Stability against breakup of charges (+5, −1, −2, −2) of masses (1.5, 1, 1, 1)

Four point charges move in continuous three-dimensional space, with H = Σ pᵢ²/2mᵢ + Σᵢ<ⱼ qᵢqⱼ/rᵢⱼ and ħ = 1. Particles 1 to 4 have charges +5, −1, −2, −2 and masses 1.5, 1, 1, 1. E is the bottom of the spectrum, at zero total momentum, with identical particles symmetric in space. Labels such as 12 name groups of particles. Is there a bound state, and by how much?

All bounds are rounded outwards (lower ones down, upper ones up). Percentages come from the printed numbers and, except the first trial function's, are rounded down.

By the HVZ theorem the continuum starts at the lowest breakup into two fragments. A trial energy proves binding only against lower bounds on those. A fragment with no attraction counts as 0, and a pair with attraction −g/r and ν = 1/mᵢ + 1/mⱼ has −g²/(2ν). Triples are bounded below by a verified local energy (Barta) or by their pairs. Upper bounds come from Gaussians or from their own breakups. Rounded outwards:
12: g = 5, ν = 5/3, energy −7.5
13, 14: g = 10, ν = 5/3, energy −30
123, 124: [−33.568, −33.490], at least 11% below its pair 13
134: [−46.969, −46.888], at least 56% below its pair 13

The breakups, up to symmetry, are:
fragments | their charges | energy
134 + 2 | +1, −1 | [−46.969, −46.888]
123 + 4 | +2, −2 | [−33.568, −33.490]
13 + 24 | +3, −3 | −30
12 + 34 | +4, −4 | −7.5
234 + 1 | −5, +5 | 0
The lowest is 134 + 2. If the lowest breakup has oppositely charged fragments, their 1/r tail binds them. Here every breakup is of that type. So the system is bound whatever a trial function gives.

A first trial function is exp(−Σ aᵢⱼrᵢⱼ²), with a₁₂ = 0.12, a₁₃ = a₁₄ = 7.5 and the rest zero. Its kinetic energy is (3/2)Σaν ≈ (3/2)(0.12 × 5/3 + 2 × 7.5 × 5/3) ≈ 37.8. Each ⟨1/r⟩ is √(8/(πΩ)), where Ω is the pair's resistance in a network of conductances aᵢⱼ: Ω₁₂ = 8.333, Ω₁₃ = Ω₁₄ = 0.1333, Ω₂₃ = Ω₂₄ = 8.467, Ω₃₄ = 0.2667. The potential energy is −5 × 0.5528 − 20 × 4.371 + 4 × 0.5484 + 4 × 3.090 ≈ −75.6. The total, about −37.8, is 20% short of −46.969.

Sums of such Gaussians, symmetrized and with every aᵢⱼ locally optimized as a random search adds terms, under a growing cap on their widths, give in ball arithmetic the upper bounds U. Margins are relative, and rounded down.
Gaussians | U | margin below −46.969 | below −46.888 (no proof) | seconds
1 | −42.0 | −10.6% | −10.5% | 0.03
3 | −46.7 | −0.573% | −0.401% | 0.1
8 | −47.2 | 0.491% | 0.665% | 0.4
20 | −47.372 | 0.858% | 1.03% | 1.2
60 | −47.412 | 0.943% | 1.11% | 3.4
200 | −47.415 | 0.949% | 1.12% | 17

U first passes −46.969 with eight Gaussians. The system is bound, by at least 0.446. A separate splitting of H into triples gives E ≥ −47.86, so the binding energy is at most 0.972.

In the last trial state (⟨1/r⟩ is rounded so as to raise the energy, and ⟨r⟩ is uncertified):
pairs | qᵢqⱼ | ⟨1/r⟩ | ⟨r⟩ | ⟨r⟩ of the pair alone
12 | −5 | 1.1247 | 1.45 | 0.500
13, 14 | −10 | 5.3238 | 0.290 | 0.250
23, 24 | +2 | 1.0384 | 1.48 | –
34 | +4 | 3.2790 | 0.406 | –